Raising a lower bound with T1 and T2 operators, a few at a time: 4 electrons in 4 orbitals of the triplet N[C]N with its N3–H7 bond stretched to 2.20 Å

The triplet CH₄N₂ (SMILES N[C]N, with its heavy atoms numbered from the left), with its N3–H7 bond stretched from 1.02 to 2.20 Å. Bond lengths in Å: C–N3 1.39. We keep 4 electrons in 4 localized ROHF/cc-pVDZ orbitals of the triplet, and freeze the other 20. Filled in the mean field: 1 = π(C–N3). Half filled: 2 = sp(C) + p(N3), 3 = s(H7). Empty: 4 = π*(C–N3).

Let a_p and b_p remove an up and a down electron from orbital p, and E_pq = a_p†a_q + b_p†b_q. Then H = Σ h_pq E_pq + ½ Σ (pq|rs) (E_pq E_rs − δ_qr E_ps) is defined by these rounded integrals, with h_pq = h_qp and (pq|rs) = (qp|rs) = (rs|pq). Any others are set to zero. That can drop small repulsion integrals, apart from their mean field, which we add to h. With that and the rounding, this H is only a model of the active space. Energies are in millihartree.
h11 = −1495, h22 = −1297, h33 = −1036, h44 = −1201, h12 = −5, h13 = 13, h14 = 32, h23 = −5, h24 = −17, h34 = 28
(11|11) = 492, (11|22) = 385, (11|33) = 222, (11|44) = 459, (22|22) = 508, (22|33) = 174, (22|44) = 447, (33|33) = 607, (33|44) = 202, (44|44) = 513
(12|12) = 36, (13|13) = 8, (14|14) = 120, (24|24) = 35, (34|34) = 7
(11|12) = −24, (11|13) = −25, (11|14) = −56, (11|23) = −2, (11|24) = 29, (11|34) = −6, (22|12) = 41, (22|13) = −25, (22|14) = 51, (22|23) = 3, (22|24) = −8, (22|34) = −24, (33|12) = −11, (33|13) = 37, (33|14) = −24, (33|23) = −6, (33|24) = 9, (33|34) = 35, (44|12) = 6, (44|13) = −30, (44|14) = 21, (44|23) = 2, (44|24) = 4, (44|34) = −20
(12|14) = 50, (12|24) = 2, (12|34) = −7, (13|14) = −3, (13|34) = 4, (14|23) = 3, (14|24) = −15, (14|34) = −20, (23|24) = −5, (24|34) = 4

E₀ is the lowest energy of this finite-basis H for 4 electrons with total spin 1. ⟨H⟩ is linear in the moments γ_pq = ⟨E_pq⟩ and Γ(pq|rs) = ⟨E_pq E_rs⟩ − δ_qr γ_ps, the spin-free one- and two-electron reduced density matrices (RDMs). As H is real, we can take the state to be real, with γ_pq = γ_qp and Γ(pq|rs) = Γ(rs|pq) = Γ(qp|sr). Minimizing ⟨H⟩ over all values of the moments that meet a chosen set of necessary conditions is a semidefinite program, and gives a lower bound (the variational 2-RDM method, or bootstrap).

Our operators are the excitations E_pq, the triplet excitations M_pq = √6 b_p†a_q, the singlet pairs S_pq = b_q a_p + b_p a_q, the triplet pairs T_pq = √6 a_q a_p, the hole pairs S† and T†, and c_p = √2 a_p and c†. The square roots only clear fractions. Averaging a state over all directions of its spin leaves γ and Γ unchanged, so we always do so, for trial states too. Then γ and Γ determine the averages of our operators' products, through ⟨a_p†a_q⟩ = γ_pq/2, ⟨a_p†b_r†b_s a_q⟩ = [2Γ(pq|rs) + Γ(ps|rq)]/6 and ⟨a_p†a_r†a_s a_q⟩ = [Γ(pq|rs) − Γ(ps|rq)]/6, and the same with a and b exchanged.

The N-representability conditions that we impose are:
- Sum rules, two for the number of electrons and one for the total spin: Σ γ_pp = 4, Σ_r Γ(pq|rr) = 3γ_pq and Σ Γ(pq|qp) = −4.
- The square O†O has ⟨O†O⟩ ≥ 0 for every real combination O of the operators in a chosen basis, so that their moment matrix ⟨A†B⟩ is positive semidefinite. It has a block for each type of operator, and the constant 1 counts as type E. Complete blocks give the P (S, T), Q (S†, T†) and G (E, M) conditions.

For a cubic operator O, the three-body terms cancel in the anticommutator {O†, O} = O†O + OO†, which we take as its square. So ⟨{O†, O}⟩ ≥ 0 is one more condition on the same moments (Erdahl). Cubic operators in the basis get blocks of their own, with entries ⟨{A†, B}⟩. The blocks Ec and Ma hold the products E_pq c_r (spin 1/2) and M_pq a_r (spin 3/2), and if complete they give the T2 condition. Sc and Ta hold S_pq c_r (spin 1/2) and T_pq a_r (spin 3/2), and give T1. Not all are independent, as S_pq c_r + S_qr c_p + S_rp c_q = 0. As in the T2′ condition, block Ec can also take linear operators L′ and L″, through ⟨(O + L′)†(O + L′) + (O + L″)(O + L″)†⟩ ≥ 0. We still write this as ⟨{O†, O}⟩, counting L′ and L″ among O's terms and marking them, as in c1′ and c1″.

This H is small enough to diagonalize, so we do that first. To make a trial state, we take the main kets of the exact lowest state, and optimize and round their amplitudes. This trial state, which we don't normalize, gives an upper bound. In its kets, pq creates the singlet pair a_p†b_q† + a_q†b_p†, pp creates a_p†b_p†, and a lone p creates a_p†.
ψ = 200|11 2 3⟩ − 36|44 2 3⟩ − 20|22 3 4⟩ + 13|11 3 4⟩ + 7|12 3 4⟩ + 7|44 1 2⟩ − 6|44 1 3⟩ − 4|13 2 4⟩ − 3|22 1 4⟩ − 2|11 2 4⟩ + 2|14 2 3⟩ − 2|33 2 4⟩
Its energy is U ≈ −3515.428, and its correlation energy, counted from its first ket, is 28. The orbitals hold 1.91, 1.00, 1.00 and 0.08 electrons, each rounded separately. By the gap we mean U minus the lower bound, and by a gain or loss a rise or fall of the lower bound. We also use E₀ to judge our progress and decide when to stop.

We start with every linear and quadratic operator in the basis. The bound is then −3518.47.

At each step we look for single operators or small groups that would rule out the current minimizer, and shortlist them, mainly by cheap estimates that use ψ. We try each candidate by solving again, and keep the one that raises the bound most per operator. Those that we show or work through are picked afterwards: the winner, and a sample that favours large gains and violations. Choices are made before rounding, and ties or very near ties are broken arbitrarily. Gains, losses and computed bounds follow from the rounded gaps, so a very small gain or loss shows as zero. Moments, matrix entries, weights and other diagnostics are each rounded from unrounded values, so they can disagree in the last digits, or show as zero when small. Numbers are computed in floating point unless they are called proved. Proved bounds are rounded outwards, and the windows between them come from the printed numbers, as do percentages. By the minimizer we mean the optimal moments, taken near their analytic centre if they aren't unique.

If a square averages to −v at the minimizer, forcing it up to zero should raise the bound by about kv²/2, where k is its stiffness. A new operator often gains more than that, since it allows other squares too. One extra solve gives the stiffness of every square: 1/k = gᵀ(∇²Φ)⁻¹g, where g is the gradient of that average with respect to the independent moments, and Φ = −μ Σ log det is the interior-point solver's barrier, summed over the blocks and scalar inequalities, at the central path's point with μ = gap/200.

Step 1. The gap is 3.04. We try 22 candidates, and show 8.
add | lowest eigenvector of the enlarged matrix | eigenvalue −v | eigenvector's square in ψ | k | kv²/2 | gain
E12c2, E42c1 | E12c2 − 0.1 E42c1 | −0.023 | 0.0052 | 2100 | 0.56 | 0.48
E14c4, E24c1 | E24c1 − 0.1 E14c4 | −0.058 | 0.0083 | 480 | 0.81 | 0.54
E21c4 | E21c4 | −0.036 | 0.048 | 270 | 0.17 | 0.11
M11a3 | M11a3 | −0.012 | 0.016 | 40 | <0.01 | 0.01
S12c4 | S12c4 | −0.044 | 0.019 | 290 | 0.28 | 0.17
S12c4, S24c1 | 0.7 S12c4 − 0.7 S24c1 | −0.092 | 0.016 | 170 | 0.72 | 0.55
S24c1 | S24c1 | −0.041 | 0.0026 | 540 | 0.45 | 0.34
S24c1, S44c1 | 0.8 S24c1 − 0.6 S44c1 | −0.064 | 0.0048 | 340 | 0.70 | 0.46
We keep S24c1, which takes three electrons from π(C–N3), sp(C) + p(N3) and π*(C–N3).

Step 2. The gap is 2.696. We try 31 candidates, and show 8.
(a) The minimizer has γ11 = 1.900 (1.912 in ψ), Γ(22|22) = 0.009 (0.019 in ψ), Γ(12|14) = −0.120 (−0.106 in ψ; coefficient 100 in ⟨H⟩, counting every term with this moment), γ44 = 0.10, Γ(11|22) = 1.906, Γ(11|44) = 0.02 and Γ(24|42) = −0.05. For O = E12c2 − 0.1 E42c1,
⟨{O†, O}⟩ = [γ11 − Γ(11|22) + Γ(22|22)] + 0.01[2γ44 + Γ(11|22) − Γ(11|44) + 2Γ(24|42)] + 0.4Γ(12|14) = 0.003 + 0.020 − 0.048 = −0.025, against 0.0053 in ψ.
Adding E12c2 and E42c1 would give the enlarged matrix the lowest eigenvalue −0.026, whose eigenvector's square has stiffness 2100, which suggests a gain of 0.71. They gain 0.596, though neither helps alone.
(b) The minimizer has Γ(12|21) = −0.977 (−0.945 in ψ; coefficient 36 in ⟨H⟩) and γ44 = 0.099 (0.085 in ψ). For A = S12c4,
⟨{A†, A}⟩ = 4 − 2γ11 − 2γ22 − 2γ44 + 2Γ(11|22) + Γ(11|44) + 2Γ(12|21) + Γ(22|44) = −0.036
So O = A has ⟨{O†, O}⟩ = −0.036, against 0.019 in ψ.
Adding S12c4 would give eigenvalue −0.048 and stiffness 230, so we expect 0.26. It gains 0.211.
(c) The minimizer has Γ(23|34) = 0.01 (0.06 in ψ; coefficient 0 in ⟨H⟩) and Γ(34|43) = −0.072 (−0.051 in ψ; coefficient 7 in ⟨H⟩). For A = S34c1 and B = S23c1,
⟨{A†, A}⟩ = 4 − 2γ11 − 2γ33 − 2γ44 + Γ(11|33) + Γ(11|44) + 2Γ(33|44) + 2Γ(34|43) = −0.01
⟨{A†, B}⟩ = −2γ24 + Γ(11|24) + 2Γ(23|34) + 2Γ(24|33) = −0.10, ⟨{B†, B}⟩ = 4 − 2γ11 − 2γ22 − 2γ33 + Γ(11|22) + Γ(11|33) + 2Γ(22|33) + 2Γ(23|32) = 0.09
So O = A + 0.6B has ⟨{O†, O}⟩ = −0.10, against 0.001 in ψ.
Adding S23c1 and S34c1 would give eigenvalue −0.076 and stiffness 230, so we expect 0.66. They gain 0.331, and separately they gain 0.193 and 0.062.
Gains from other candidates: E21c4 → 0.077; S14c2 → 0.211; S14c3 → 0.009; S33c1 → 0.483; S44c1 → 0.119.
We keep S33c1, which takes three electrons from π(C–N3) and s(H7).

The dual solution is a certificate: it writes ⟨H⟩ as the bound plus nonnegative terms, such as weighted squares. A term's slack is its value in ψ, so the slacks add up to the gap and show where the bound, or ψ, falls short. In a tight certificate, an operator's square can therefore have a large weight only if the operator nearly annihilates ψ. A certificate's split into squares isn't unique, so squares that we quote in different places can come from different splits.

Step 3. The gap is 2.213. We try 29 candidates, and show 11.
Slack in each block or other part of the certificate, leaving out any that rounds to zero: E 1.08, M 0.64, S 0.20, S† 0.18, Sc 0.11.
Terms with most slack, taking at most one from each block: the square of M14 + 0.29 M11 + 0.23 M12 − 0.19 M41 + … with weight 55 has 0.6; the square of E22 + 0.72 E44 + 0.65 E11 − 2.34 + … with weight 117 has 0.6; the square of S33 + 0.96 S22 + 0.92 S44 − 0.73 S14 + … with weight 3.1 has 0.16.
The off-diagonal moments that lower the minimizer's energy most, relative to ψ, are Γ(14|14) = −0.358 (−0.341 in ψ; coefficient 120 in ⟨H⟩), Γ(12|14) = −0.117 (−0.106 in ψ; coefficient 100 in ⟨H⟩) and Γ(12|21) = −0.971 (−0.945 in ψ; coefficient 36 in ⟨H⟩).
The minimizer has Γ(12|33) = 0.017 (0.002 in ψ; coefficient −22 in ⟨H⟩) and Γ(11|33) = 1.899 (1.910 in ψ). For A = S33c1 and B = S33c2,
⟨{A†, A}⟩ = 8 − 4γ11 − 8γ33 + 4Γ(11|33) + 4Γ(33|33) = 0
⟨{A†, B}⟩ = −4γ12 + 4Γ(12|33) = 0.017, ⟨{B†, B}⟩ = 8 − 4γ22 − 8γ33 + 4Γ(22|33) + 4Γ(33|33) = 0.005
So O = A − 0.9B has ⟨{O†, O}⟩ = −0.027, against 0.0088 in ψ.
Adding S33c2 would give eigenvalue −0.014 and stiffness 490, so we expect 0.048. It gains 0.058.
Other candidates:
add | eigenvector | −v | in ψ | k | kv²/2 | gain
E12c2, E42c1 | E12c2 − 0.1 E42c1 | −0.016 | 0.0053 | 3600 | 0.46 | 0.340
S12c4 | 0.9 S12c4 − 0.5 S24c1 | −0.047 | 0.020 | 180 | 0.20 | 0.167
S12c4, S22c1, S23c1 | 0.5 S12c4 − 0.5 S22c1 + 0.5 S23c1 − 0.5 S24c1 + … | −0.10 | 0.010 | 140 | 0.70 | 0.526
S12c4, S23c1, S44c1 | 0.6 S12c4 − 0.5 S24c1 + 0.4 S44c1 + 0.4 S23c1 + … | −0.085 | 0.014 | 160 | 0.58 | 0.560
S13c4 | 0.7 S13c4 − 0.6 S33c1 − 0.5 S24c1 | −0.025 | 0.018 | 120 | 0.038 | 0.091
S22c1 | 0.8 S24c1 + 0.6 S22c1 − 0.1 S33c1 | −0.020 | 0.0057 | 200 | 0.040 | 0.064
S22c1, S23c1, S34c1 | 0.6 S23c1 − 0.5 S22c1 + 0.4 S34c1 − 0.4 S24c1 + … | −0.092 | 0.0020 | 180 | 0.76 | 0.711
S22c3 | 0.9 S24c1 − 0.4 S22c3 + 0.07 S33c1 | −0.0033 | 0.0060 | 480 | 0.003 | 0.007
S23c1 | 0.6 S33c1 + 0.5 S24c1 − 0.5 S23c1 | −0.048 | 0.0019 | 360 | 0.41 | 0.360
S44c3 | S33c1 − 0.1 S24c1 + 0.05 S44c3 | −0.0089 | 0.0017 | 3400 | 0.13 | 0.108
We keep S23c1, which takes three electrons from π(C–N3), sp(C) + p(N3) and s(H7).

Step 4. The gap is 1.853. We try 28 candidates.
As a check, we then solve for each operator not yet in block Sc, with these gains: S11c2 → 0.029; S11c3 → 0.017; S11c4 → 0.025; S12c3 → 0.005; S12c4 → 0.103; S13c2 → 0.005; S13c4 → 0.046; S14c2 → 0.103; S14c3 → 0.062; S22c1 → 0.095; S22c3 → 0.023; S22c4 → 0.042; S23c4 → 0.052; S24c3 → 0.036; S33c2 → 0.008; S33c4 → 0.011; S34c1 → 0.183; S34c2 → 0.051; S44c1 → 0.113; S44c2 → 0.022; S44c3 → 0.118.
The best of these is also the best of our candidates. We keep S34c1, which takes three electrons from π(C–N3), s(H7) and π*(C–N3). Since S34c1 takes an electron from the nearly empty π*(C–N3), and its adjoint puts an electron into the nearly full π(C–N3), both nearly annihilate ψ, and its square averages to only 0.0013 there. The new certificate has S34c1 in the square of S33c1 + 0.56 S34c1 + 0.14 S23c1 + …, with weight 6.8, and its cross terms with S34c1 supply 30 of the coefficient 70 of Γ(33|34) in ⟨H⟩.

Step 5. The gap is 1.670. We try 28 candidates, and show 8.
(a) The minimizer has Γ(13|42) = −0.008 (0.003 in ψ; coefficient 0 in ⟨H⟩) and Γ(22|22) = 0.006 (0.019 in ψ). For A = S24c1, B = S22c3 and C = S23c1,
⟨{A†, A}⟩ = 4 − 2γ11 − 2γ22 − 2γ44 + Γ(11|22) + Γ(11|44) + 2Γ(22|44) + 2Γ(24|42) = 0.001
⟨{A†, B}⟩ = 2Γ(13|42) = −0.016, ⟨{B†, B}⟩ = 8 − 8γ22 − 4γ33 + 4Γ(22|22) + 4Γ(22|33) = 0.023
⟨{A†, C}⟩ = −2γ34 + Γ(11|34) + 2Γ(22|34) + 2Γ(23|42) = 0.009, ⟨{B†, C}⟩ = 2γ12 − 2Γ(12|22) + 2Γ(13|32) = 0.030, ⟨{C†, C}⟩ = 4 − 2γ11 − 2γ22 − 2γ33 + Γ(11|22) + Γ(11|33) + 2Γ(22|33) + 2Γ(23|32) = 0.06
So O = A + 0.8B − 0.4C has ⟨{O†, O}⟩ = −0.027, against 0.046 in ψ.
Adding S22c3 would give eigenvalue −0.019 and stiffness 140, so we expect 0.025. It gains 0.060.
(b) The minimizer has Γ(11|34) = −0.032 (−0.019 in ψ; coefficient −12 in ⟨H⟩) and Γ(33|34) = −0.007 (−0.002 in ψ; coefficient 70 in ⟨H⟩). For A = S33c1, B = S34c1 and C = S44c3,
⟨{A†, A}⟩ = 8 − 4γ11 − 8γ33 + 4Γ(11|33) + 4Γ(33|33) = 0.004
⟨{A†, B}⟩ = −4γ34 + 2Γ(11|34) + 4Γ(33|34) = −0.011, ⟨{B†, B}⟩ = 4 − 2γ11 − 2γ33 − 2γ44 + Γ(11|33) + Γ(11|44) + 2Γ(33|44) + 2Γ(34|43) = 0.03
⟨{A†, C}⟩ = −4Γ(14|34) = −0.20, ⟨{B†, C}⟩ = 2γ14 + 2Γ(13|34) − 2Γ(14|44) = −0.07, ⟨{C†, C}⟩ = 8 − 4γ33 − 8γ44 + 4Γ(33|44) + 4Γ(44|44) = 3.93
So O = A + 0.4B + 0.06C has ⟨{O†, O}⟩ = −0.013, against 0.0033 in ψ.
Adding S44c3 would give eigenvalue −0.012 and stiffness 2600, so we expect 0.19. It gains 0.165.
Gains from other candidates: E12c2 and E42c1 → 0.229; S12c4 → 0.131; S22c1 → 0.168; S23c4 → 0.057; S33c4 → 0.017; S44c2 → 0.027.
We keep S22c1, which takes three electrons from π(C–N3) and sp(C) + p(N3).

Step 6. The gap is 1.502. We try 27 candidates, and show 12.
Slack by part: E 0.41, M 0.58, S 0.17, S† 0.18, Sc 0.16.
Terms with most slack: the square of M14 + 0.22 M12 − 0.19 M41 + 0.18 M11 + … with weight 64 has 0.57; the square of E22 + 0.68 E44 + 0.66 E14 − 2.26 + … with weight 91 has 0.32.
(a) The minimizer has Γ(44|44) = 0.081 (0.065 in ψ). For A = M41a4 and B = M12a4,
⟨{A†, A}⟩ = 3γ44 − Γ(11|44) − 2Γ(14|41) − 3Γ(44|44) = 0.0312
⟨{A†, B}⟩ = −3Γ(12|14) = 0.339, ⟨{B†, B}⟩ = 3γ11 − 2Γ(11|22) − 2Γ(11|44) − Γ(12|21) − Γ(14|41) + Γ(22|44) − Γ(24|42) = 3.00
So O = A − 0.1B has ⟨{O†, O}⟩ = −0.0066, against 0.020 in ψ.
Adding M12a4 and M41a4 would give eigenvalue −0.0070 and stiffness 180, so we expect 0.004. They gain 0.002, though neither helps alone.
(b) The minimizer has Γ(12|21) = −0.970 (−0.945 in ψ; coefficient 36 in ⟨H⟩) and γ44 = 0.093 (0.085 in ψ). For A = S12c4,
⟨{A†, A}⟩ = 4 − 2γ11 − 2γ22 − 2γ44 + 2Γ(11|22) + Γ(11|44) + 2Γ(12|21) + Γ(22|44) = −0.033
So O = A has ⟨{O†, O}⟩ = −0.033, against 0.019 in ψ.
Adding S12c4 would give eigenvalue −0.047 and stiffness 140, so we expect 0.15. It gains 0.134.
(c) The minimizer has Γ(11|23) = 0.012 (−0.002 in ψ; coefficient −4 in ⟨H⟩). For A = S33c1, B = S23c1 and C = S24c3,
⟨{A†, A}⟩ = 8 − 4γ11 − 8γ33 + 4Γ(11|33) + 4Γ(33|33) = 0.0020
⟨{A†, B}⟩ = −4γ23 + 2Γ(11|23) + 4Γ(23|33) = 0.0092, ⟨{B†, B}⟩ = 4 − 2γ11 − 2γ22 − 2γ33 + Γ(11|22) + Γ(11|33) + 2Γ(22|33) + 2Γ(23|32) = 0.047
⟨{A†, C}⟩ = −2Γ(12|34) − 2Γ(14|32) = −0.052, ⟨{B†, C}⟩ = γ14 − Γ(12|24) + Γ(13|34) − Γ(14|22) = 0.01, ⟨{C†, C}⟩ = 4 − 2γ22 − 2γ33 − 2γ44 + Γ(22|33) + 2Γ(22|44) + 2Γ(24|42) + Γ(33|44) = 0.99
So O = A − 0.2B + 0.05C has ⟨{O†, O}⟩ = −0.0027, against 0.0039 in ψ.
Adding S24c3 would give eigenvalue −0.0030 and stiffness 3800, so we expect 0.017. It gains 0.030.
Gains from other candidates: E12c2 and E42c1 → 0.115; S11c4 → 0.035; S14c2 → 0.134; S14c3 → 0.081; S22c3 → 0.040; S23c4 → 0.049; S33c2 → 0.028; S44c1 → 0.083; S44c3 → 0.178.
We keep S44c3, which takes three electrons from s(H7) and π*(C–N3).

Step 7. The gap is 1.324. We try 26 candidates, and show 10.
(a) The minimizer has γ44 = 0.092 (0.085 in ψ) and Γ(24|24) = −0.007 (0.000 in ψ; coefficient 35 in ⟨H⟩). For A = S22c1 and B = S44c1,
⟨{A†, A}⟩ = 8 − 4γ11 − 8γ22 + 4Γ(11|22) + 4Γ(22|22) = 0.007
⟨{A†, B}⟩ = 4Γ(24|24) = −0.027, ⟨{B†, B}⟩ = 8 − 4γ11 − 8γ44 + 4Γ(11|44) + 4Γ(44|44) = 0.007
So O = A + B has ⟨{O†, O}⟩ = −0.040, against 0.012 in ψ.
Adding S44c1 would give eigenvalue −0.024 and stiffness 490, so we expect 0.14. It gains 0.138.
(b) The minimizer has Γ(22|22) = 0.011 (0.019 in ψ) and Γ(12|14) = −0.112 (−0.106 in ψ; coefficient 100 in ⟨H⟩). For A = E12c2 and B = E42c1,
⟨{A†, A}⟩ = γ11 − Γ(11|22) + Γ(22|22) = 0.017
⟨{A†, B}⟩ = −2Γ(12|14) = 0.225, ⟨{B†, B}⟩ = 2γ44 + Γ(11|22) − Γ(11|44) + 2Γ(24|42) = 1.98
So O = A − 0.1B has ⟨{O†, O}⟩ = −0.0082, against 0.0053 in ψ.
Adding E12c2 and E42c1 would give eigenvalue −0.0082 and stiffness 3000, so we expect 0.10. They gain 0.071, though neither helps alone.
(c) The minimizer has Γ(12|21) = −0.967 (−0.945 in ψ; coefficient 36 in ⟨H⟩) and γ44 = 0.092 (0.085 in ψ). For A = S12c4,
⟨{A†, A}⟩ = 4 − 2γ11 − 2γ22 − 2γ44 + 2Γ(11|22) + Γ(11|44) + 2Γ(12|21) + Γ(22|44) = −0.030
So O = A has ⟨{O†, O}⟩ = −0.030, against 0.019 in ψ.
Adding S12c4 would give eigenvalue −0.043 and stiffness 140, so we expect 0.13. It gains 0.128.
Gains from other candidates: S11c2, S12c4 and S13c4 → 0.360; S11c4 → 0.032; S12c4, S13c4 and S23c4 → 0.285; S13c4 → 0.064; S14c2 → 0.128; S14c3 → 0.064; S23c4 → 0.079.
We keep S44c1, which takes three electrons from π(C–N3) and π*(C–N3). Since S44c1 takes an electron from the nearly empty π*(C–N3), and its adjoint puts an electron into the nearly full π(C–N3), both nearly annihilate ψ, and its square averages to only 0.0081 there. The new certificate has S44c1 in the square of S44c1 + 0.72 S22c1 − 0.26 S24c1 − 0.23 S34c1 + …, with weight 5.4, and its cross terms with S44c1 supply 31 of the coefficient 35 of Γ(24|24) in ⟨H⟩.

Step 8. The gap is 1.186. We try 26 candidates, and show 10.
(a) The minimizer has Γ(12|21) = −0.966 (−0.945 in ψ; coefficient 36 in ⟨H⟩) and γ44 = 0.092 (0.085 in ψ). For A = S12c4,
⟨{A†, A}⟩ = 4 − 2γ11 − 2γ22 − 2γ44 + 2Γ(11|22) + Γ(11|44) + 2Γ(12|21) + Γ(22|44) = −0.029
So O = A has ⟨{O†, O}⟩ = −0.029, against 0.019 in ψ.
Adding S12c4 would give eigenvalue −0.045 and stiffness 130, so we expect 0.13. It gains 0.127.
(b) The minimizer has Γ(12|21) = −0.966 (−0.945 in ψ; coefficient 36 in ⟨H⟩) and γ44 = 0.092 (0.085 in ψ). For A = S24c1 and B = S14c2,
⟨{A†, A}⟩ = 4 − 2γ11 − 2γ22 − 2γ44 + Γ(11|22) + Γ(11|44) + 2Γ(22|44) + 2Γ(24|42) = 0.001
⟨{A†, B}⟩ = −2 + γ11 + γ22 + γ44 − Γ(11|44) + Γ(12|21) − Γ(14|41) − Γ(22|44) − Γ(24|42) = −0.020, ⟨{B†, B}⟩ = 4 − 2γ11 − 2γ22 − 2γ44 + Γ(11|22) + 2Γ(11|44) + 2Γ(14|41) + Γ(22|44) = 0.009
So O = A + 0.8B has ⟨{O†, O}⟩ = −0.025, against 0.014 in ψ.
Adding S14c2 would give eigenvalue −0.021 and stiffness 500, so we expect 0.11. It gains 0.127.
(c) The minimizer has γ44 = 0.092 (0.085 in ψ). For A = S33c4, B = S24c1, C = S44c1 and D = S34c1,
⟨{A†, A}⟩ = 8 − 8γ33 − 4γ44 + 4Γ(33|33) + 4Γ(33|44) = 0.0029
⟨{A†, B}⟩ = −2Γ(13|23) = −0.0019, ⟨{B†, B}⟩ = 4 − 2γ11 − 2γ22 − 2γ44 + Γ(11|22) + Γ(11|44) + 2Γ(22|44) + 2Γ(24|42) = 0.001
⟨{A†, C}⟩ = −4Γ(13|43) = 0.0032, ⟨{B†, C}⟩ = −4γ24 + 2Γ(11|24) + 4Γ(24|44) = 0.0010, ⟨{C†, C}⟩ = 8 − 4γ11 − 8γ44 + 4Γ(11|44) + 4Γ(44|44) = 0.009
⟨{A†, D}⟩ = 2γ13 − 2Γ(13|33) + 2Γ(14|43) = −0.0084, ⟨{B†, D}⟩ = −2γ23 + Γ(11|23) + 2Γ(23|44) + 2Γ(24|43) = −0.0034, ⟨{C†, D}⟩ = −4γ34 + 2Γ(11|34) + 4Γ(34|44) = 0.008, ⟨{D†, D}⟩ = 4 − 2γ11 − 2γ33 − 2γ44 + Γ(11|33) + Γ(11|44) + 2Γ(33|44) + 2Γ(34|43) = 0.027
So O = A + 0.8B − 0.6C + 0.5D has ⟨{O†, O}⟩ = −0.010, against 0.0049 in ψ.
Adding S33c4 would give eigenvalue −0.0058 and stiffness 720, so we expect 0.012. It gains 0.044.
Gains from other candidates: E21c4 and E31c4 → 0.080; M12a4 and M41a4 → 0.005; S11c2 → 0.058; S13c4 → 0.115; S14c3 → 0.115; S33c2 → 0.069; S34c2 → 0.061.
We keep S12c4, which takes three electrons from π(C–N3), sp(C) + p(N3) and π*(C–N3). The new certificate has S12c4 in the square of S33c1 + 0.76 S24c1 − 0.52 S12c4 + 0.49 S34c1 + …, with weight 7.1, and its cross terms with S12c4 supply 5.6 of the coefficient 36 of Γ(12|21) in ⟨H⟩.

Step 9. The gap is 1.059. We try 23 candidates, and show 6.
Off the diagonal, the energy is lowered most by Γ(14|14) = −0.349 (−0.341 in ψ; coefficient 120 in ⟨H⟩), Γ(12|14) = −0.113 (−0.106 in ψ; coefficient 100 in ⟨H⟩) and Γ(14|22) = 0.053 (0.058 in ψ; coefficient 102 in ⟨H⟩).
add | eigenvector | −v | in ψ | k | kv²/2 | gain
E31c4 | E31c4 | −0.039 | 0.030 | 99 | 0.075 | 0.042
M12a4, M22a4, M41a4 | M41a4 − 0.1 M12a4 − 0.06 M22a4 | −0.017 | 0.014 | 260 | 0.038 | 0.030
S11c2 | 0.8 S12c4 − 0.4 S24c1 + 0.4 S44c1 + 0.08 S11c2 + … | −0.023 | 0.0046 | 850 | 0.22 | 0.208
S22c4 | 0.7 S12c4 + 0.6 S22c4 − 0.4 S24c1 + 0.2 S23c1 + … | −0.030 | 0.0009 | 350 | 0.16 | 0.216
S33c4 | 0.7 S33c4 + 0.5 S34c1 − 0.3 S12c4 − 0.3 S44c1 + … | −0.0076 | 0.0038 | 640 | 0.018 | 0.041
S44c2 | 0.8 S12c4 − 0.5 S24c1 − 0.4 S22c1 − 0.08 S44c2 + … | −0.022 | 0.0061 | 790 | 0.19 | 0.187
We keep S22c4, which takes three electrons from sp(C) + p(N3) and π*(C–N3).

Step 10. The gap is 0.843. We try 22 candidates, and show 6.
add | eigenvector | −v | in ψ | k | kv²/2 | gain
E14c4, E24c1, E43c4 | E24c1 + 0.2 E43c4 − 0.1 E14c4 | −0.0052 | 0.0094 | 2200 | 0.030 | 0.028
S11c2 | 0.6 S22c4 − 0.6 S44c1 − 0.3 S12c4 − 0.1 S11c2 + … | −0.026 | 0.0066 | 370 | 0.13 | 0.194
S11c4 | 0.7 S11c4 − 0.4 S12c4 + 0.4 S22c4 + 0.2 S24c1 + … | −0.012 | 0.0046 | 670 | 0.048 | 0.067
S13c4 | 0.8 S13c4 − 0.4 S34c1 − 0.2 S23c1 + 0.2 S12c4 + … | −0.028 | 0.013 | 64 | 0.025 | 0.057
S23c4 | 0.5 S23c4 − 0.5 S12c4 + 0.5 S34c1 + 0.4 S24c1 + … | −0.014 | 0.0042 | 270 | 0.026 | 0.056
S33c2 | 0.7 S33c2 − 0.6 S34c1 − 0.4 S23c1 + 0.1 S33c1 + … | −0.031 | 0.0037 | 240 | 0.12 | 0.120
We keep S11c2, which takes three electrons from π(C–N3) and sp(C) + p(N3). To see why S22c4 and S11c2 go together, note that S22c4|22 3 4⟩ = −S11c2|11 2 3⟩. These kets have amplitudes −20 and 200 in ψ, so they cancel in S22c4 − 0.1 S11c2. Its square averages to 0.0092 in ψ, against 0.055 for S22c4 alone. The new certificate has S11c2 in the square of S44c1 − 0.79 S22c4 − 0.74 S24c1 + 0.11 S11c2 + …, with weight 7.7, and its cross terms with S11c2 supply −7.0 of the coefficient −30 of Γ(14|24) in ⟨H⟩.

Step 11. The gap is 0.649. We try 22 candidates, and show 8.
Slack by part: E 0.23, M 0.22, S 0.02, S† 0.04, Sc 0.14.
Terms with most slack: the square of M14 − 0.18 M41 − 0.1 M21 + 0.09 M12 + … with weight 69 has 0.22; the square of E22 + 0.61 E44 + 0.54 E11 − 2.13 + … with weight 80 has 0.13.
(a) The minimizer has γ44 = 0.089 (0.085 in ψ). For A = S44c1, B = S12c4 and C = S11c3,
⟨{A†, A}⟩ = 8 − 4γ11 − 8γ44 + 4Γ(11|44) + 4Γ(44|44) = 0.0088
⟨{A†, B}⟩ = 2γ24 − 2Γ(11|24) − 2Γ(12|41) − 2Γ(24|44) = 0.0081, ⟨{B†, B}⟩ = 4 − 2γ11 − 2γ22 − 2γ44 + 2Γ(11|22) + Γ(11|44) + 2Γ(12|21) + Γ(22|44) = 0.020
⟨{A†, C}⟩ = −4Γ(14|34) = −0.179, ⟨{B†, C}⟩ = 2Γ(12|34) = 0.06, ⟨{C†, C}⟩ = 8 − 8γ11 − 4γ33 + 4Γ(11|11) + 4Γ(11|33) = 3.97
So O = A − 0.5B + 0.05C has ⟨{O†, O}⟩ = −0.0053, against 0.0034 in ψ.
Adding S11c3 would give eigenvalue −0.0068 and stiffness 5200, so we expect 0.12. It gains 0.099.
(b) The minimizer has Γ(13|42) = −0.014 (0.003 in ψ; coefficient 0 in ⟨H⟩) and Γ(13|32) = 0.003 (−0.009 in ψ; coefficient 0 in ⟨H⟩). For A = S24c1, B = S22c3 and C = S23c1,
⟨{A†, A}⟩ = 4 − 2γ11 − 2γ22 − 2γ44 + Γ(11|22) + Γ(11|44) + 2Γ(22|44) + 2Γ(24|42) = 0.002
⟨{A†, B}⟩ = 2Γ(13|42) = −0.028, ⟨{B†, B}⟩ = 8 − 8γ22 − 4γ33 + 4Γ(22|22) + 4Γ(22|33) = 0.052
⟨{A†, C}⟩ = −2γ34 + Γ(11|34) + 2Γ(22|34) + 2Γ(23|42) = 0.001, ⟨{B†, C}⟩ = 2γ12 − 2Γ(12|22) + 2Γ(13|32) = 0.031, ⟨{C†, C}⟩ = 4 − 2γ11 − 2γ22 − 2γ33 + Γ(11|22) + Γ(11|33) + 2Γ(22|33) + 2Γ(23|32) = 0.02
So O = A + 0.7B − 0.5C has ⟨{O†, O}⟩ = −0.029, against 0.036 in ψ.
Adding S22c3 would give eigenvalue −0.030 and stiffness 200, so we expect 0.090. It gains 0.173.
(c) The minimizer has Γ(12|43) = 0.015 (0.000 in ψ; coefficient −14 in ⟨H⟩). For A = S33c2 and B = S34c1,
⟨{A†, A}⟩ = 8 − 4γ22 − 8γ33 + 4Γ(22|33) + 4Γ(33|33) = 0.002
⟨{A†, B}⟩ = 2Γ(12|43) = 0.029, ⟨{B†, B}⟩ = 4 − 2γ11 − 2γ33 − 2γ44 + Γ(11|33) + Γ(11|44) + 2Γ(33|44) + 2Γ(34|43) = 0.015
So O = A − 0.8B has ⟨{O†, O}⟩ = −0.035, against 0.0071 in ψ.
Adding S33c2 would give eigenvalue −0.032 and stiffness 240, so we expect 0.12. It gains 0.130.
Gains from other candidates: E11c3, E13c1 and E24c1 → 0.045; S11c4 → 0.045; S13c4 → 0.077; S13c4, S23c4 and S33c2 → 0.246; S14c3 → 0.077.
We keep S22c3, which takes three electrons from sp(C) + p(N3) and s(H7). The new certificate has S22c3 in the square of S12c4 − 0.63 S33c1 + 0.6 S22c4 − 0.22 S22c3 + …, with weight 15, and its cross terms with S22c3 supply −13 of the coefficient −14 of Γ(12|43) in ⟨H⟩.

Step 12. The gap is 0.476. We try 23 candidates, and show 11.
(a) The minimizer has Γ(13|31) = −0.981 (−0.951 in ψ; coefficient 8 in ⟨H⟩). For A = S13c4,
⟨{A†, A}⟩ = 4 − 2γ11 − 2γ33 − 2γ44 + 2Γ(11|33) + Γ(11|44) + 2Γ(13|31) + Γ(33|44) = −0.032
So O = A has ⟨{O†, O}⟩ = −0.032, against 0.027 in ψ.
Adding S13c4 would give eigenvalue −0.054 and stiffness 53, so we expect 0.077. It gains 0.082.
(b) The minimizer has Γ(13|31) = −0.981 (−0.951 in ψ; coefficient 8 in ⟨H⟩). For A = S34c1 and B = S14c3,
⟨{A†, A}⟩ = 4 − 2γ11 − 2γ33 − 2γ44 + Γ(11|33) + Γ(11|44) + 2Γ(33|44) + 2Γ(34|43) = 0.018
⟨{A†, B}⟩ = −2 + γ11 + γ33 + γ44 − Γ(11|44) + Γ(13|31) − Γ(14|41) − Γ(33|44) − Γ(34|43) = −0.038, ⟨{B†, B}⟩ = 4 − 2γ11 − 2γ33 − 2γ44 + Γ(11|33) + 2Γ(11|44) + 2Γ(14|41) + Γ(33|44) = 0.026
So O = A + 0.9B has ⟨{O†, O}⟩ = −0.029, against 0.023 in ψ.
Adding S14c3 would give eigenvalue −0.024 and stiffness 270, so we expect 0.078. It gains 0.082.
(c) The minimizer has Γ(13|31) = −0.981 (−0.951 in ψ; coefficient 8 in ⟨H⟩). For A = E31c4,
⟨{A†, A}⟩ = 2γ33 + Γ(11|44) + 2Γ(13|31) − Γ(33|44) = −0.032
So O = A has ⟨{O†, O}⟩ = −0.032, against 0.030 in ψ.
Adding E31c4 would give eigenvalue −0.032 and stiffness 59, so we expect 0.030. It gains 0.020.
Gains from other candidates: S11c3 → 0.080; S12c3 → 0.010; S23c4 → 0.040; S24c3 → 0.025; S33c2 → 0.027; S33c4 → 0.049; S44c2 → 0.024; T12a4 → 0.002.
We keep S13c4, which takes three electrons from π(C–N3), s(H7) and π*(C–N3).

Step 13. The gap is 0.394. We try 21 candidates, and show 6.
Slack by part: E 0.052, M 0.162, S 0.011, S† 0.038, Sc 0.131.
Terms with most slack: the square of M14 − 0.18 M41 − 0.1 M21 + 0.08 M12 + … with weight 62 has 0.16; the square of S24c1 − 0.5 S44c1 + 0.43 S12c4 + 0.3 S22c4 + … with weight 22 has 0.05; the square of E44 + 0.98 E11 + 0.89 E22 − 2.87 + … with weight 160 has 0.042.
add | eigenvector | −v | in ψ | k | kv²/2 | gain
E13c4, E43c3 | E43c3 + 0.05 E13c4 | −0.00077 | 0.00077 | 46000 | 0.014 | 0.013
S11c3 | 0.6 S44c1 + 0.5 S13c4 − 0.4 S34c1 + 0.05 S11c3 + … | −0.0067 | 0.0034 | 3100 | 0.070 | 0.077
S11c3, S23c4 | 0.6 S23c4 − 0.5 S13c4 − 0.5 S44c1 + 0.3 S34c1 + … | −0.012 | 0.0024 | 400 | 0.029 | 0.116
S13c2 | 0.7 S13c4 + 0.4 S22c4 − 0.3 S44c1 + 0.08 S13c2 + … | −0.0045 | 0.0039 | 4000 | 0.041 | 0.031
S33c2 | 0.6 S33c2 − 0.5 S34c1 − 0.4 S23c1 − 0.3 S33c1 + … | −0.0070 | 0.0057 | 640 | 0.016 | 0.045
S33c4 | 0.7 S33c4 + 0.5 S34c1 − 0.4 S13c4 + 0.1 S22c4 + … | −0.0087 | 0.0050 | 430 | 0.016 | 0.048
We keep S11c3, which takes three electrons from π(C–N3) and s(H7). Note that S44c1|44 1 2⟩ = −S11c3|11 2 3⟩. These kets have amplitudes 7 and 200 in ψ, so they cancel in S44c1 + 0.035 S11c3. Its square averages to 0.0036 in ψ, against 0.0081 for S44c1 alone. The new certificate has S11c3 in the square of S44c1 − 0.68 S22c4 − 0.58 S12c4 + 0.06 S11c3 + …, with weight 13, and its cross terms with S11c3 supply −6.5 of the coefficient −40 of Γ(14|34) in ⟨H⟩.

Step 14. The gap is 0.317. We try 17 candidates, and show 8.
add | eigenvector | −v | in ψ | k | kv²/2 | gain
E11c3, E13c1, E13c3 | E13c3 − 0.3 E13c1 − 0.1 E11c3 | −0.00033 | 0.0031 | 4500 | <0.001 | 0.000
E13c4, E43c3 | E43c3 + 0.04 E13c4 | −0.00033 | 0.00069 | 49000 | 0.003 | 0.003
S12c3 | 0.8 S13c4 + 0.3 S22c4 − 0.3 S34c1 − 0.08 S12c3 + … | −0.0054 | 0.0051 | 3400 | 0.050 | 0.030
S13c2 | 0.8 S13c4 + 0.3 S22c4 − 0.3 S34c1 + 0.08 S13c2 + … | −0.0055 | 0.0051 | 3300 | 0.050 | 0.030
S23c4 | 0.7 S23c4 − 0.4 S44c1 − 0.4 S12c4 − 0.3 S13c4 + … | −0.0071 | 0.0011 | 440 | 0.011 | 0.039
S24c3 | 0.8 S33c1 + 0.3 S44c1 − 0.3 S24c1 + 0.07 S24c3 + … | −0.0024 | 0.0023 | 3900 | 0.011 | 0.020
S33c4 | 0.8 S33c4 − 0.4 S13c4 + 0.4 S34c1 − 0.1 S33c1 + … | −0.0090 | 0.0049 | 460 | 0.019 | 0.042
S44c2 | 0.6 S22c4 − 0.5 S12c4 + 0.4 S24c1 + 0.07 S44c2 + … | −0.0061 | 0.0025 | 1200 | 0.022 | 0.053
We keep S44c2, which takes three electrons from sp(C) + p(N3) and π*(C–N3).

Step 15. The gap is 0.264. We try 13 candidates, and show 7.
Terms with most slack: the square of M14 − 0.18 M41 − 0.1 M21 + 0.07 M12 + … with weight 56 has 0.11; the square of S24c1 − 0.77 S34c1 + 0.72 S44c1 + 0.54 S13c4 + … with weight 6.3 has 0.05; the square of S11† − 0.55 S14† + 0.26 S33† − 0.19 S12† + … with weight 56 has 0.026.
(a) The minimizer has γ44 = 0.0873 (0.0850 in ψ) and Γ(13|42) = 0.0009 (0.0033 in ψ; coefficient 0 in ⟨H⟩). For A = S11c4, B = S23c1, C = S44c2 and D = S11c2,
⟨{A†, A}⟩ = 8 − 8γ11 − 4γ44 + 4Γ(11|11) + 4Γ(11|44) = 0.0528
⟨{A†, B}⟩ = −2Γ(12|43) − 2Γ(13|42) = −0.0050, ⟨{B†, B}⟩ = 4 − 2γ11 − 2γ22 − 2γ33 + Γ(11|22) + Γ(11|33) + 2Γ(22|33) + 2Γ(23|32) = 0.003
⟨{A†, C}⟩ = −4Γ(12|14) = 0.429, ⟨{B†, C}⟩ = −2Γ(14|34) = −0.082, ⟨{C†, C}⟩ = 8 − 4γ22 − 8γ44 + 4Γ(22|44) + 4Γ(44|44) = 3.92
⟨{A†, D}⟩ = −4γ24 + 4Γ(11|24) = −0.327, ⟨{B†, D}⟩ = 2γ13 − 2Γ(11|13) − 2Γ(12|23) − 2Γ(13|22) = 0.023, ⟨{C†, D}⟩ = 4Γ(14|14) = −1.38, ⟨{D†, D}⟩ = 8 − 8γ11 − 4γ22 + 4Γ(11|11) + 4Γ(11|22) = 3.91
So O = A − 0.6B − 0.1C + 0.05D has ⟨{O†, O}⟩ = −0.0071, against 0.00063 in ψ.
Adding S11c4 would give eigenvalue −0.0058 and stiffness 900, so we expect 0.015. It gains 0.052.
(b) The minimizer has γ13 = 0.002 (0.009 in ψ; coefficient 26 in ⟨H⟩) and γ44 = 0.0873 (0.0850 in ψ). For A = S33c4 and B = S34c1,
⟨{A†, A}⟩ = 8 − 8γ33 − 4γ44 + 4Γ(33|33) + 4Γ(33|44) = −0.0017
⟨{A†, B}⟩ = 2γ13 − 2Γ(13|33) + 2Γ(14|43) = −0.0033, ⟨{B†, B}⟩ = 4 − 2γ11 − 2γ33 − 2γ44 + Γ(11|33) + Γ(11|44) + 2Γ(33|44) + 2Γ(34|43) = 0.005
So O = A + 0.4B has ⟨{O†, O}⟩ = −0.0035, against 0.0018 in ψ.
Adding S33c4 would give eigenvalue −0.0046 and stiffness 660, so we expect 0.007. It gains 0.027.
(c) The minimizer has Γ(33|44) = 0.0845 (0.0824 in ψ) and Γ(14|34) = 0.041 (0.033 in ψ; coefficient −40 in ⟨H⟩). For A = E43c3 and B = E13c4,
⟨{A†, A}⟩ = γ44 + Γ(33|33) − Γ(33|44) = 0.00314
⟨{A†, B}⟩ = −2Γ(14|34) = −0.0821, ⟨{B†, B}⟩ = 2γ11 − Γ(11|44) + 2Γ(13|31) + Γ(33|44) = 1.97
So O = A + 0.04B has ⟨{O†, O}⟩ = −0.00028, against 0.00059 in ψ.
Adding E13c4 and E43c3 would give eigenvalue −0.00027 and stiffness 49000, so we expect 0.002. They gain 0.001, though neither helps alone.
Gains from other candidates: S12c3 → 0.030; S13c2 → 0.030; S24c3 → 0.003; S34c2 → 0.001.
We keep S11c4, which takes three electrons from π(C–N3) and π*(C–N3).

Step 16. The gap is 0.212. We try 10 candidates, and show 5.
Slack by part: E 0.020, M 0.090, S 0.008, S† 0.015, Sc 0.079.
add | eigenvector | −v | in ψ | k | kv²/2 | gain
E11c3, E13c1, E23c1 | 0.8 E13c1 + 0.5 E23c1 + 0.4 E11c3 | −0.0037 | 0.0034 | 1100 | 0.008 | 0.006
S12c3 | 0.8 S13c4 + 0.3 S22c4 − 0.3 S34c1 − 0.08 S12c3 + … | −0.0051 | 0.0047 | 3800 | 0.049 | 0.040
S13c2 | 0.8 S13c4 + 0.3 S22c4 − 0.3 S34c1 + 0.08 S13c2 + … | −0.0052 | 0.0047 | 3700 | 0.050 | 0.040
S23c4 | 0.6 S23c4 − 0.5 S22c1 − 0.3 S34c1 − 0.3 S11c4 + … | −0.0014 | 0.0013 | 2200 | 0.002 | 0.007
S33c4 | 0.8 S33c4 − 0.3 S23c1 + 0.3 S34c1 − 0.3 S13c4 + … | −0.0022 | 0.0029 | 2100 | 0.005 | 0.018
We keep S12c3, which takes three electrons from π(C–N3), sp(C) + p(N3) and s(H7).

With 16 operators added, the bound is −3515.600 and the gap is 0.172. We stop here, because little is left to gain in this way.

To judge what completing one block would gain, we can add up kv²/2 over the negative eigenvectors that it would have at the last minimizer:
block | lowest eigenvalue | Σ kv²/2 | gain
Ec | −0.0066 | 0.21 | 0.124
Ma | −0.0017 | 0.052 | 0.027
Sc | −0.0023 | 0.010 | 0.013
Ta | 0.0024 | 0 | 0.000
Completing every cubic block would leave a gap of 0.048.

To see which of the first 15 choices still matter, we take each out of the final basis in turn:
operators | gain when added | loss if removed now
S24c1 | 0.34 | 0.789
S33c1 | 0.483 | 0.043
S23c1 | 0.360 | 0.226
S34c1 | 0.183 | 0.196
S22c1 | 0.168 | 0.071
S44c3 | 0.178 | 0.051
S44c1 | 0.138 | 0.051
S12c4 | 0.127 | 0.250
S22c4 | 0.216 | 0.044
S11c2 | 0.194 | 0.021
S22c3 | 0.173 | 0.037
S13c4 | 0.082 | 0.082
S11c3 | 0.077 | 0.053
S44c2 | 0.053 | 0.065
S11c4 | 0.052 | 0.062

Call an orbital full if it holds over 1.5 electrons in ψ, empty if under 0.5, and otherwise half-full. This is what the bound loses when a whole class of operators is taken out of the basis, leaving aside the constant and any linear operators:
block | takes electrons from | puts them into | operators | loss
Sc | full, full, half-full | – | 2 | 0.112
Sc | empty, full, full | – | 1 | 0.062
Sc | full, half-full, half-full | – | 4 | 0.464
Sc | empty, full, half-full | – | 4 | 1.522
Sc | half-full, half-full, half-full | – | 1 | 0.037
Sc | empty, half-full, half-full | – | 1 | 0.044
Sc | empty, empty, full | – | 1 | 0.051
Sc | empty, empty, half-full | – | 2 | 0.110

A cheaper search takes the candidate with the highest score per operator at each step, without trying the others. Let −v be the lowest eigenvalue that the candidate's block would have at the minimizer, and s the average in ψ of that eigenvector's square. To offset the factors √6, we divide the violations in blocks Ma and Ta by 1.5 before comparing them. From the same start, each score picks up to 13 operators, and stops sooner if it finds no candidate that fits. These are its picks, and the gap after each:
By the violation v: S12c4 and S24c1 → 2.485; S33c1 → 2.046; S13c4 → 1.925; S23c1 → 1.661; S34c1 → 1.376; S22c1 → 1.273; S22c4 → 1.094; S33c2 → 1.022; S44c1 → 0.862; S11c2 → 0.587; S44c3 → 0.437; S23c4 → 0.403.
By the relative violation v/(v + s): S24c1 → 2.696; S34c1 → 2.634; S23c1 → 2.365; S33c1 → 1.670; S22c1 → 1.502; S33c2 → 1.474; S44c3 → 1.286; S33c4 → 1.240; S23c4 → 1.149; S44c1 → 0.952; S13c4 → 0.892; S11c2 → 0.810; S12c4 → 0.418.
By their product v²/(v + s): S12c4 and S24c1 → 2.485; S33c1 → 2.046; S23c1 → 1.750; S13c4 → 1.661; S34c1 → 1.376; S22c1 → 1.273; S22c4 → 1.094; S33c2 → 1.022; S11c2 and S44c1 → 0.587; S44c3 → 0.437; S22c3 → 0.349.
By the estimate kv²/2, capped at gap × v/(v + s): S24c1 → 2.696; S33c1 → 2.213; S23c1 → 1.853; E12c2 and E42c1 → 1.571; S34c1 → 1.441; S12c4 and S22c4 → 1.098; S13c4, S33c2 and S44c3 → 0.888; E44c2 → 0.849; c1″ → 0.788.
The search above left 0.317 after 13 operators.

The sum-of-squares certificate for the conditions that we chose, rounded to rational numbers and verified in exact arithmetic, proves E₀ ≥ −3515.600. These are some of its main squares:
weight | operator | slack
184 | E22 + 0.88 E44 + 0.87 E11 − 2.75 + … | 0.014
85 | E14 − 0.2 E11 + 0.18 E41 + 0.32 + … | 0.005
57 | S11† − 0.44 S14† − 0.18 S12† + 0.18 S24† + … | 0.005
48 | S12c4 − 0.5 S33c1 − 0.39 S44c1 + 0.37 S24c1 + … | 0.011
18 | S11c4 − 0.7 S23c1 + 0.29 S34c1 − 0.21 S44c1 + … | 0.006
13 | S22c1 + 0.77 S22c4 + 0.26 S44c1 − 0.16 S33c1 + … | 0.006
Note that E14|44 2 3⟩ = E41|11 2 3⟩. These kets have amplitudes −36 and 200 in ψ, so they cancel in E14 + 0.18 E41. Its square averages to 0.017 in ψ, against 0.078 for E14 alone.

With the trial state, we have proved −3515.600 ≤ E₀ ≤ −3515.427, a window of 0.173, or 0.62% of ψ's correlation energy. Our earlier diagonalization gave E₀ ≈ −3515.475, so the lower bound is off by 0.125 and the upper by 0.048.